Exact dimer ground states of a spin-(½, ½, 1, 1, ½) chain with two dimers and a lone spin per cell

Each cell n ∈ ℤ has spins aₙ, bₙ, cₙ, dₙ and fₙ of lengths ½, ½, 1, 1 and ½ (ħ = 1), in that order. With Tₙ = aₙ + bₙ and Uₙ = cₙ + dₙ,

H = D + λV, D = Σₙ [0.5 Tₙ² + 0.5 Uₙ²], V = Σₙ [dₙ·Tₙ₊₁ + aₙ·Uₙ + 2 fₙ·Uₙ].

Singlets on these dimers have energy 0. Bracket the range −λ₋ ≤ λ ≤ λ₊ in which no state is lower.

Bounds are rounded outwards (lower ones down, upper ones up). Percentages come from the printed bounds.

If C is a spin, or a sum of spins, outside a dimer of total spin T, and has length at most ℓ, then −r T²/2 ≤ C·T ≤ ℓ T²/2, with r = 1 for ℓ = ½ and ℓ + 1 otherwise, the triplet being the worst case. H ≥ 0 as long as each dimer's term in D pays for its terms in λV.

For λ > 0, the terms of V, grouped by dimer, obey dₙ₋₁·Tₙ ≥ −2 Tₙ²/2 and (aₙ + fₙ)·Uₙ + fₙ·Uₙ ≥ −(2 + 1) Uₙ²/2, so λ₊ ≥ 1/3. H is also the sum of the translates of

0.225 T₁² + 0.275 T₂² + 0.5 U₁² + λ[d₁·T₂ + a₁·U₁ + 2 f₁·U₁],

which on a₁…b₂ first turns negative at |λ| = 0.41399 for total spin ½, 0.4971 for 3/2, 0.8115 for 5/2 and 2.8459 for 7/2 (and no sooner for any other), so λ₊ ≥ 0.413.

Any state with ⟨λV⟩ < 0 wins once |λ| > ⟨D⟩/|⟨V⟩|. Trial states that gained little or nothing are left out. As a product state that repeats every cell, couple a₁ with b₁ to a singlet, so that ⟨a₁·b₁⟩ = −3/4; couple c₁ + f₁ (spin 3/2) with d₁ to total spin ½, pointing up, so that ⟨c₁·d₁⟩ = −5/3, ⟨d₁·f₁⟩ = −5/6, ⟨cᶻ₁⟩ = 5/9, ⟨fᶻ₁⟩ = 5/18 and ⟨dᶻ₁⟩ = −1/3. Per cell this has ⟨D⟩ = 1/3 and ⟨V⟩ = −2/3, so λ₊ ≤ 1/2. The best state of a finite run, with singlets and unpolarized lone spins elsewhere, gives λ₊ ≤ 0.4518 on a₁…f₁ (total spin ½), 0.4308 on c₁…f₂ (0) and 0.4251 on a₁…f₂ (0). Matrix-product states of bond dimension χ give λ₊ ≤ 0.9443/2.2298 ≤ 0.4235 (χ = 16). The shares printed above for a₁…b₂ are rounded, so its optimized bound below is higher. Sharing each term among its copies in a cluster, equally or optimally, gives these lower bounds on λ₊:

best cluster tried of each length | equal shares | optimized | short of 0.4235 by | time
a₁…b₂ | 0.405 | 0.4160 | 1.8% | 0.05 s
f₁…b₃ | 0.405 | 0.4160 | 1.8% | 0.07 s
d₁…b₃ | 0.382 | 0.4171 | 1.5% | 0.3 s
d₁…c₃ | 0.382 | 0.4171 | 1.5% | 2 s

So 0.4171 ≤ λ₊ ≤ 0.4235. The lower bound comes from the row d₁…b₃, and the upper from the state with χ = 16, by separate certificates that are not printed.

For λ < 0, the terms of −V, grouped by dimer, obey −dₙ₋₁·Tₙ ≥ −Tₙ²/2 and −(aₙ + fₙ)·Uₙ − fₙ·Uₙ ≥ −(1 + 1/2) Uₙ²/2, so λ₋ ≥ 2/3. H is also the sum of the translates of

0.5 T₂² + 0.37 U₁² + 0.13 U₂² + λ[d₁·T₂ + a₂·U₂ + 2 f₁·U₁],

which on c₁…d₂ first turns negative at |λ| = 0.7561 for total spin ½, 0.7349 for 3/2, 0.7459 for 5/2 and 0.8311 for 7/2 (and no sooner for any other), so λ₋ ≥ 0.734.

As a product state that repeats every cell, point a₁, b₁, c₁, d₁, f₁ up. Per cell this has ⟨D⟩ = 4 and ⟨V⟩ = 4, so λ₋ ≤ 1. Finite runs give λ₋ ≤ 0.8087 on a₁…f₁ (total spin 3/2), 0.7691 on c₁…f₂ (2) and 0.7610 on a₁…f₂ (2). Matrix-product states give λ₋ ≤ 1.2055/1.5947 ≤ 0.756 (χ = 8). The shares printed above for c₁…d₂ are rounded, so its optimized bound below is higher. Clusters give these lower bounds on λ₋:

best cluster tried of each length | equal shares | optimized | short of 0.756 by | time
c₁…d₂ | 0.4999 | 0.736 | 2.6% | 0.07 s
c₁…f₂ | 0.653 | 0.743 | 1.7% | 0.2 s
b₁…f₂ | 0.653 | 0.743 | 1.7% | 0.5 s
c₁…b₃ | 0.605 | 0.745 | 1.5% | 3 s

So 0.745 ≤ λ₋ ≤ 0.756. The lower bound comes from the row c₁…b₃, and the upper from the state with χ = 8, by separate certificates that are not printed.